He⁺ in a spherical cavity with a screening cloud: hypervirial bounds

In atomic units, H = −½∇² − 2/r + 0.5 − (1/54)r² acts in the 3D continuum region r < 3, with ψ = 0 at r = 3. The terms after the first two are the potential of a uniform cloud of charge −1 that fills the ball. Use moments of the density to locate E, the second level with ℓ = 1, and its force on the wall at r = R = 3, meaning −∂E/∂R at fixed potential. Levels are counted within that sector.

Bounds, including intermediate ones, are rounded outwards (lower ones down, upper ones up). Gaps come from the printed numbers.

With r = 3x and e = 18E, u = r × (radial function) obeys −u″ + Qu = eu, where Q = 2/x² − 12/x + 9 − 3x². Let ∫u² dx = 1 and w = u′(1)². For g(0) = 0, the commutator with g∂ + ∂g gives ⟨Dg⟩ = g(1)w, where Dg = ½g‴ + 2(e − Q)g′ − Q′g. So
  g = x: w = 2e + 12⟨1/x⟩ − 18 + 12⟨x²⟩
  g = x²: w = 4e⟨x⟩ − 4⟨1/x⟩ + 36 − 36⟨x⟩ + 18⟨x³⟩
  g = x³: w = 6e⟨x²⟩ − 5 + 60⟨x⟩ − 54⟨x²⟩ + 24⟨x⁴⟩
  g = x⁴: w = 8e⟨x³⟩ + 84⟨x²⟩ − 72⟨x³⟩ + 30⟨x⁵⟩
  g = x⁵: w = 10e⟨x⁴⟩ + 14⟨x²⟩ + 108⟨x³⟩ − 90⟨x⁴⟩ + 36⟨x⁶⟩
  g = x⁶: w = 12e⟨x⁵⟩ + 40⟨x³⟩ + 132⟨x⁴⟩ − 108⟨x⁵⟩ + 42⟨x⁷⟩
  g = x⁷: w = 14e⟨x⁶⟩ + 81⟨x⁴⟩ + 156⟨x⁵⟩ − 126⟨x⁶⟩ + 48⟨x⁸⟩
  g = x⁸: w = 16e⟨x⁷⟩ + 140⟨x⁵⟩ + 180⟨x⁶⟩ − 144⟨x⁷⟩ + 54⟨x⁹⟩
If Dg > 0 inside and g(1) ≤ 0, the two sides have opposite signs, so no level has that e. Dg is linear in e, so checking two energies excludes all between. The windows below are placed knowing the levels, from local-energy bounds.

g = x + 2x² − 154x³ + 671x⁴ − 1103x⁵ + 793x⁶ − 210x⁷ has g(1) = 0 and
  x·Dg = e(2x + 8x² − 924x³ + 5368x⁴ − 11030x⁵ + 9516x⁶ − 2940x⁷) + 4 + 824x − 9312x² + 49250x³ − 135680x⁴ + 183240x⁵ − 98274x⁶ − 13248x⁷ + 33306x⁸ − 10080x⁹.
At e = 13 that is 4 + 850x − 9208x² + 37238x³ − 65896x⁴ + 39850x⁵ + 25434x⁶ − 51468x⁷ + 33306x⁸ − 10080x⁹, which stays above 0.87 on 0 < x < 1, coming closest near x = 0.67.
At e = 19 that is 4 + 862x − 9160x² + 31694x³ − 33688x⁴ − 26330x⁵ + 82530x⁶ − 69108x⁷ + 33306x⁸ − 10080x⁹, which stays above 1.2 on 0 < x < 1, coming closest near x = 0.26.
This excludes 13 ≤ e ≤ 19.

g = x + x² + 23x³ − 643x⁴ + 3097x⁵ − 6470x⁶ + 6865x⁷ − 3648x⁸ + 774x⁹ has g(1) = 0 and
  x·Dg = e(2x + 4x² + 138x³ − 5144x⁴ + 30970x⁵ − 77640x⁶ + 96110x⁷ − 58368x⁸ + 13932x⁹) + 8 − 97x + 1344x² − 11884x³ + 121990x⁴ − 576153x⁵ + 1239690x⁶ − 1239858x⁷ + 411468x⁸ + 204132x⁹ − 196992x¹⁰ + 46440x¹¹.
At e = 23 that is 8 − 51x + 1436x² − 8710x³ + 3678x⁴ + 136157x⁵ − 546030x⁶ + 970672x⁷ − 930996x⁸ + 524568x⁹ − 196992x¹⁰ + 46440x¹¹, which stays above 0.54 on 0 < x < 1, coming closest near x = 0.62.
At e = 28 that is 8 − 41x + 1456x² − 8020x³ − 22042x⁴ + 291007x⁵ − 934230x⁶ + 1451222x⁷ − 1222836x⁸ + 594228x⁹ − 196992x¹⁰ + 46440x¹¹, which stays above 0.82 on 0 < x < 1, coming closest near x = 0.72.
This excludes 23 ≤ e ≤ 28.

Local-energy bounds show that the second level is the only one between e = 28 and 66, with the next Δ ≈ 55.6 higher. For each degree of g, linear programs extend chains of excluded windows inwards from those two values until the steps become small, each aimed part of the way to the known level and checked exactly. On what is left, any g with g(1) = 1 puts w between the extremes of Dg.
degree | new windows | e ≥ | e ≤ | gap/Δ | w ≥ | w ≤ | seconds
4 | 0 | 28 | 66 | 0.68 | – | – | 0.05
6 | 0 | 28 | 66 | 0.68 | – | – | 0.07
8 | 0 | 28 | 66 | 0.68 | – | – | 0.1
10 | 3 | 35 | 66 | 0.56 | – | – | 0.2
12 | 20 | 38.01 | 38.59 | 0.010 | 92.6 | 93.8 | 0.8
14 | 16 | 38.283 | 38.328 | 8.1e-4 | 93.172 | 93.264 | 0.9
16 | 12 | 38.2976 | 38.3026 | 9.0e-5 | 93.201 | 93.213 | 0.9
The best of these give 2.12764 ≤ E ≤ 2.12793, and the force w/(2R³) = w/54 lies between 1.72594 and 1.72617.

The eigenfunction has e ≈ 38.30, ⟨1/x⟩ ≈ 2.534, ⟨x⟩ ≈ 0.5358 and ⟨x²⟩ ≈ 0.3494 (uncertified), so the first relation reads w ≈ 76.60 + 30.41 − 18.00 + 4.19 ≈ 93.2.